Bounds on the spread of a π₁ hole in diformamide

Diformamide, C₂H₃NO₂, is the planar all-trans zigzag O–CH–NH–CH–O, numbered 1 to 5 in that order. Its chain bonds lie in the yz plane at ±30° to +y, with the even atoms towards +z, and all its angles are 120°. Its bonds, and their symmetric copies, are O1–C2 = 1.21, C2–N3 = 1.39, C–H = 1.09 and N–H = 1.01 Å. Ĥ is the Coulomb Hamiltonian of 6 π electrons (32 more are frozen) in 5 orbitals: π₁² π₂² π₃² of Hartree–Fock (RHF) in cc-pVDZ, and the 2 virtual π combinations closest to the STO-3G space. Its rounded integrals define a finite-basis problem, not the continuum one. Energies are in eV, with totals counted from E(RHF) = −281.688 Eh. The Fock levels are π₁ −17.05 (37% on N3), π₂ −14.83 (32% each on O1 and O5), π₃ −11.67 (47% on N3), π₄ 5.50 (32% each on C2 and C4) and π₅ 7.91 (30% each on C2 and C4). Percentages are uncertified weights of orbitals on atoms and, below, of vectors in excitations i → a of the RHF determinant (only the largest are listed).

ψ is the lowest of 28 ¹A₁ states (in C₂v). An electron is suddenly removed from π₁. Bound the probability F(t) that the ion is left less than t above ψ, from k Lanczos steps on the normalized hole state. Their diagonal and off-diagonal elements a_k and b_k are fixed by its first 2k energy moments (ψ comes from an untimed, verified diagonalization). Bounds are rounded outwards. Widths are taken from the printed bounds; other table entries, intermediate steps and diagnostics use unrounded values.

The π₁ spin orbital has occupation 0.9882, and its hole spreads over 39 ²B₁ states with mean a₁ = 17.158, against Koopmans' 17.05. The variance, b₁² = 3.699², is 38% π₃² → π₅, 38% π₂ π₃ → π₄ and 12% π₁ π₃ → π₅. By Cantelli, F(13) ≤ 3.699²/(3.699² + 4.158²) ≈ 0.442 and F(25) ≥ 7.842²/(3.699² + 7.842²) > 0.817.

With a₂ = 25.658 and b₂ = 7.197, the orthonormal polynomials at t = 19 are p₁ = 1.842/3.699 = 0.4980 and p₂ = (−6.658×0.4980 − 3.699)/7.197 = −0.9747. So a line at 19 can hold at most 1/(1 + 0.4980² + 0.9747²) ≈ 0.455. It does so when the Lanczos matrix is extended to 3×3 with the diagonal element 19 − 7.197×0.4980/(−0.9747) ≈ 22.7, which gives the rounded weights 0.5077 at 14.4, 0.4550 at 19 and 0.0373 at 32.1. By the Chebyshev–Markov–Stieltjes inequalities, its weight below t, without and with that line, encloses the true one: F(19) is in [0.507, 0.963]. No gap is needed.

The chain goes on with (a, b) = (31.8, 8.8), (40.6, 12.2), …, and 19 steps take 1 ms. The table bounds F(t), and its last row the most that any cell of a fine partition of the energy axis can hold:
t | k = 1 | k = 2 | k = 4 | k = 8 | k = 16 | k = 19
13 | [0, 0.442] | [0, 0.228] | [0, 0.041] | [0, 0.011] | [0.001, 0.002] | [0.001, 0.002]
15 | [0, 0.747] | [0, 0.684] | [0, 0.658] | [0.001, 0.523] | [0.001, 0.002] | [0.001, 0.002]
16 | [0, 0.911] | [0, 0.905] | [0.263, 0.788] | [0.606, 0.733] | [0.717, 0.718] | [0.717, 0.718]
17 | [0, 0.999] | [0.118, 0.942] | [0.519, 0.812] | [0.688, 0.738] | [0.717, 0.718] | [0.717, 0.718]
18 | [0.049, 1] | [0.337, 0.954] | [0.610, 0.842] | [0.704, 0.748] | [0.717, 0.718] | [0.717, 0.718]
19 | [0.198, 1] | [0.507, 0.963] | [0.654, 0.882] | [0.711, 0.770] | [0.717, 0.718] | [0.717, 0.718]
21 | [0.518, 1] | [0.691, 0.979] | [0.709, 0.969] | [0.722, 0.957] | [0.893, 0.896] | [0.895, 0.896]
25 | [0.817, 1] | [0.831, 0.999] | [0.901, 0.989] | [0.941, 0.978] | [0.963, 0.968] | [0.963, 0.965]
any one line | ≤ 1 | ≤ 0.92 | ≤ 0.76 | ≤ 0.73 | ≤ 0.72 | ≤ 0.72

Diagonalization (uncertified) finds the main lines 0.72 at 15.16 (66% π₁ hole), 0.18 at 20.50 (22% π₃² → π₅), 0.068 at 22.55 (22% π₁ π₂ → π₄) and 0.016 at 28.74 (27% π₂ π₃ → π₄). By k = 19, at least 28% of the π₁ hole is provably outside its strongest line.

For each hole, the same bounds on F at a window's two ends bound the weight in it:
hole | occupation | a₁ | b₁ | k | heaviest Ritz line | window | weight in it
π₁ | 0.988 | 17.16 | 3.70 | 19 | 0.715 at 15.16 | 13 to 17 | [0.715, 0.716]
π₂ | 0.975 | 15.52 | 4.00 | 18 | 0.754 at 13.50 | 11 to 15 | [0.753, 0.754]
π₃ | 0.983 | 11.99 | 4.76 | 19 | 0.918 at 10.62 | 9 to 13 | [0.917, 0.918]